Uncertainty principles compared for a Coulomb potential with a 1/r³ core in three dimensions

(a) A particle in three dimensions has H = −∇² + V with V = 1/(4r³) − 12/r (ħ²/2m = 1). E₀ is its lowest energy with angular momentum ℓ = 3. Find which inequalities for the kinetic energy T bound E₀, and how well.
(b) As in (a), with V = 1/(4r³) − 20/r.

Bounds are rounded outwards (lower ones down, upper ones up). Gaps and percentages come from the rounded numbers as printed.

(a) Writing ψ = r³Yf(r), with Y a spherical harmonic, makes f a radial function in 9 dimensions, with ∇²f = f″ + 8f′/r and weight r⁸.

The radial field r^q has divergence (q + 8)r^(q − 1), so Cauchy–Schwarz gives 4T⟨r^(2q)⟩ ≥ (q + 8)²⟨r^(q − 1)⟩². The power means ⟨r^k⟩^(1/k) grow with k.

Hardy, q = −1. T ≥ (49/4)⟨1/r²⟩, so H ≥ U = −12/r + 49/(4r²) + 1/(4r³), and
  r³(U + 44/15) = 44r³/15 − 12r² + 49r/4 + 1/4 = (r − 41/20)²(44r/15 + 2/75) + 4r/125 + 2069/15000 ≥ 0
gives E₀ ≥ −44/15 > −2.93334.

Coulomb, q = 0. With s = 1/⟨1/r⟩, T ≥ 16/s², while ⟨1/r⟩ = 1/s and ⟨1/r³⟩ ≥ 1/s³. So ⟨H⟩ ≥ F = −12/s + 16/s² + 1/(4s³), and
  s³(F + 9/4) = 9s³/4 − 12s² + 16s + 1/4 = (9/4)s(s − 8/3)² + 1/4 ≥ 0
gives E₀ ≥ −9/4 = −2.25.

Heisenberg, q = 1. With s = √⟨r²⟩, T ≥ 81/(4s²). But ⟨1/r⟩ ≥ 1/s points the wrong way for −12/r, so the minimum of −12/s + 81/(4s²) + 1/(4s³), about −1.771, is not shown to be a bound. Numerically it lies above E₀.

Upper bound. The mean energy of any trial state is at least E₀. Take f = φ = r^(1/20) e^(−3r/2), so that f′/φ = 1/(20r) − 3/2. Averaging over the normalized φ², ⟨rⁿ⁺¹⟩/⟨rⁿ⟩ = (10n + 91)/30, so ⟨1/r³⟩ = 1000/12993, ⟨1/r²⟩ = 100/639 and ⟨1/r⟩ = 10/27. Then
  kinetic = ⟨9/4 − 3/(20r) + 1/(400r²)⟩ = 9/4 − 1/18 + 1/2556 = 935/426
  potential = ⟨−12/r + 1/(4r³)⟩ = −40/9 + 250/12993 = −172490/38979
and E₀ ≤ 935/426 − 172490/38979 < −2.23036.

So −2.25000 ≤ E₀ ≤ −2.23036, a gap of 0.88% of the binding energy. Numerically (uncertified) E₀ ≈ −2.230373. On the same scale the lower bounds −2.93334 and −2.25000 miss it by 32% and 0.88%, and the upper by 0.00058%.

(b) Hardy, q = −1. T ≥ (49/4)⟨1/r²⟩, so H ≥ U = −20/r + 49/(4r²) + 1/(4r³), and
  r³(U + 604/75) = 604r³/75 − 20r² + 49r/4 + 1/4 = (r − 5/4)²(604r/75 + 2/15) + 1/24 ≥ 0
gives E₀ ≥ −604/75 > −8.05334.

Coulomb, q = 0. With s = 1/⟨1/r⟩, T ≥ 16/s², while ⟨1/r⟩ = 1/s and ⟨1/r³⟩ ≥ 1/s³. So ⟨H⟩ ≥ F = −20/s + 16/s² + 1/(4s³), and
  s³(F + 25/4) = 25s³/4 − 20s² + 16s + 1/4 = (25/4)s(s − 8/5)² + 1/4 ≥ 0
gives E₀ ≥ −25/4 = −6.25.

Heisenberg, q = 1. With s = √⟨r²⟩, T ≥ 81/(4s²). But ⟨1/r⟩ ≥ 1/s points the wrong way for −20/r, so the minimum of −20/s + 81/(4s²) + 1/(4s³), about −4.909, is not shown to be a bound. Numerically it lies above E₀.

Upper bound. Take f = φ = r^(1/8) e^(−5r/2), so that f′/φ = 1/(8r) − 5/2. Averaging over the normalized φ², ⟨rⁿ⁺¹⟩/⟨rⁿ⟩ = (4n + 37)/20, so ⟨1/r³⟩ = 320/957, ⟨1/r²⟩ = 400/957 and ⟨1/r⟩ = 20/33. Then
  kinetic = ⟨25/4 − 5/(8r) + 1/(64r²)⟩ = 25/4 − 25/66 + 25/3828 = 1875/319
  potential = ⟨−20/r + 1/(4r³)⟩ = −400/33 + 80/957 = −3840/319
and E₀ ≤ 1875/319 − 3840/319 = −1965/319 < −6.15987.

So −6.25000 ≤ E₀ ≤ −6.15987, a gap of 1.5% of the binding energy. Numerically (uncertified) E₀ ≈ −6.160485. On the same scale the lower bounds −8.05334 and −6.25000 miss it by 31% and 1.5%, and the upper by 0.010%.